A moment bootstrap for the extended Hubbard model on the square tube at n = 1

Spin-½ electrons move on an infinite one-dimensional lattice with sites A, B, C and D in each cell. Each cell's bonds, with the far end's cell offset in brackets, are of two types:
  α (legs): A–A(1), B–B(1), C–C(1), D–D(1), with t = 1
  β (rungs): A–B, A–D, B–C, C–D, with t = 2
Each site has four bonds.

  H = Σ_bonds [−t T_ij + V q_i q_j] + Σ_sites (U/2) q_i²,

with T_ij = Σ_σ (c†_iσ c_jσ + h.c.) and q_i = n_i − 1. Here V = 0.5 and U = 16. There is n = 1 electron per site, and e is the ground-state energy per site. Which families of operators raise the lower bound on e most?

Bounds on e are rounded outwards (lower ones down, upper ones up). Gaps and percentages come from the rounded bounds.

For any operators O_a, the matrix ⟨O_a† O_b⟩ is positive semidefinite. The expectation values (moments) of a ground state averaged over the symmetries of H, particle–hole included, obey this. So the least energy of all symmetric moments that do, and that have the given density, is a lower bound, which a sum of squares certifies. Sites are named by position, so B1 is site B of cell 1. The equation of motion
  [c↑(A1), H] = −[c↑(A0) + c↑(A2)] + 16(n↓(A1) − ½) c↑(A1) − 2 [c↑(B1) + c↑(D1)] + 0.5 [q(A0) + q(B1) + q(D1) + q(A2)] c↑(A1)
suggests which O to try.

Positive density matrices on single bonds, kept throughout, give e ≥ −3.4463. At that optimum the amplitudes g = ⟨c†_i↑ c_j↑⟩ around a site have Σg² = 4 × 0.432² ≈ 0.746, above Pauli's limit ⟨n↑⟩(1 − ⟨n↑⟩) = 0.500 × 0.500 ≈ 0.250. Operators are taken from windows: those of radius 0 to 5, counted in bonds, around the site A0 hold 1, 5, 12, 20, 28 and 36 sites. Taking as O every c_i and c†_i in the largest window gives −2.1784. That optimum has Σg² = 2 × 0.1633² + 2 × 0.2485² ≈ 0.177. The site is empty, spin up, spin down or doubly occupied with probabilities 0.033, 0.467, 0.467 and 0.033, for which Cauchy–Schwarz allows 0.467(√0.033 + √0.033)² ≈ 0.062, so no state has these moments. Adding b_iσ = (2n_i,−σ − 1)c_iσ gives −1.0855. With windows of radius 0, 1, 2, 3 and 5 this bound is −3.4463, −1.2170, −1.0885, −1.0856 and −1.0855.

Upper bounds come from trial states. Uncorrelated sites, filled at random so as to minimize just the on-site terms, have energy 0. A Hartree–Fock state in a doubled cell (local spins up to 0.46, hardly any net spin) gives e ≤ −0.6128. Matrix-product states of bond dimension 16, 40 and 100 give e ≤ −0.7089, −0.7366 and −0.7449. A gap is the distance from a lower bound to −0.7449, relative to the energy 0.7449 gained over the uncorrelated sites.

Each round now tries every remaining family and keeps the best. One-site operators fill the window of radius 3, and the others that of radius 2, which has 16 bonds. Here a pair i, j is a bond; l is two bonds from i; S is the spin. Adjoints and all spin components are included. The 4-site ρ is the density matrix of the sites A0 B0 A1 B1. A ground state also has ⟨[H, O]⟩ = 0, which is tried for number-conserving O of low degree whose equation needs no new moments. Each entry is the rise of the rounded lower bound, in percent of the distance 0.3406 from −1.0855 to the upper bound, and 0 stands for anything under 0.05.
family | new moments at first | round 1 | round 2 | round 3 | round 4 | round 5 | round 6
{n_i, n_i², S_i, c†_i c_j} | 138 | 12.3 | 5.5 | 0.4 | 0 | 0 | 0
{c_i c_i, c_i c_j} | 55 | 0 | 0 | 0 | 0 | 0 | 0
q_i c_j | 88 | 30.7 | 14.0 | kept | kept | kept | kept
S_i c_j | 112 | 59.8 | kept | kept | kept | kept | kept
c†_i c_j c_j | 87 | 2.8 | 0.1 | 2.3 | 0.9 | 1.1 | kept
S_i S_j | 53 | 0 | 0 | 0 | 0 | 0 | 0
q_i q_j | 22 | 0 | 0 | 0 | 0 | 0 | 0
q_i b_j | 88 | 24.5 | 13.4 | 0.9 | 0.3 | 0.4 | 0.5
q_i c_l | 151 | 1.7 | 0.3 | 2.6 | kept | kept | kept
S_i S_l | 109 | 0 | 0 | 0 | 0 | 0 | 0
4-site ρ | 160 | 7.5 | 4.7 | 1.9 | 1.6 | kept | kept
⟨[H, O]⟩ = 0 | 0 | no equations | no equations | no equations | no equations | no equations | 0
Once q_i c_j is in, the gain from q_i c_l grows from 0.3% to 2.6%. Once q_i c_j is in, the gain from c†_i c_j c_j grows from 0.1% to 2.3%. Most of what q_i b_j offered in round 2 is also supplied by q_i c_j.

In the ladder each row adds to those above it. The last columns are some uncertified means at one optimum. Sums and limits use their unrounded values.
added | moments | largest matrix | seconds for this solve alone | lower bound | gap | q_i² | T_ij on α | T_ij on β | S_i·S_j on α | S_i·S_j on β | Σg² | its Cauchy–Schwarz limit
bonds only | 13 | 4 | <0.1 | −3.4463 | 363% | 0.248 | 1.728 | 1.728 | −0.564 | −0.564 | 0.746 | 0.187
c_i | 25 | 36 | <0.1 | −2.1784 | 192% | 0.066 | 0.653 | 0.994 | −0.464 | −0.700 | 0.177 | 0.062
b_i | 52 | 72 | <0.1 | −1.0855 | 46% | 0.099 | 0.346 | 0.717 | −0.392 | −0.469 | 0.079 | 0.089
S_i c_j | 164 | 104 | 0.1 | −0.8818 | 18% | 0.098 | 0.300 | 0.643 | −0.219 | −0.394 | 0.063 | 0.088
q_i c_j | 288 | 136 | 0.3 | −0.8341 | 12% | 0.089 | 0.288 | 0.615 | −0.219 | −0.398 | 0.058 | 0.081
q_i c_l | 539 | 186 | 1 | −0.8252 | 11% | 0.087 | 0.291 | 0.605 | −0.226 | −0.401 | 0.056 | 0.079
4-site ρ | 677 | 186 | 2 | −0.8197 | 10% | 0.087 | 0.285 | 0.606 | −0.201 | −0.395 | 0.056 | 0.080
c†_i c_j c_j | 880 | 218 | 3 | −0.8158 | 9.5% | 0.087 | 0.283 | 0.604 | −0.206 | −0.396 | 0.056 | 0.079
q_i b_j | 1117 | 250 | 5 | −0.8142 | 9.3% | 0.087 | 0.282 | 0.603 | −0.205 | −0.396 | 0.055 | 0.079
all the others at once | 1684 | 250 | 13 | −0.8083 | 8.5% | 0.089 | 0.282 | 0.607 | −0.185 | −0.390 | 0.056 | 0.081
A spin with four neighbours has Σ_j S_i·S_j ≥ −1.5. In the row 'b_i', a site holds a spin with probability 0.901, which allows −1.352, yet the sum is −1.723. The later rows respect this to 0.01.

From the bound −0.8142 after round 6, leaving out c_i costs 0.2001; b_i costs 0.1568; S_i c_j costs 0.0450; q_i c_j costs 0.0102; 4-site ρ costs 0.0063; q_i c_l costs 0.0049; c†_i c_j c_j costs 0.0042; q_i b_j costs 0.0016.

The gap 0.0634 of the best bound splits among the terms of H by the difference of their uncertified means:
term | coefficient per site | mean in the bound | in the best trial state | part of the gap
q_i² | 8 | 0.0886 | 0.0765 | −0.097
T_ij on α bonds | −1 | 0.2823 | 0.1672 | 0.115
q_i q_j on α bonds | 0.5 | −0.0091 | −0.0045 | 0.002
T_ij on β bonds | −2 | 0.6070 | 0.5859 | 0.042
q_i q_j on β bonds | 0.5 | −0.0329 | −0.0317 | 0.001

Result: −0.8083 ≤ e ≤ −0.7449, a gap of 8.5%. The best mean-field energy found, −0.6128, is too high by 0.1321 to 0.1955.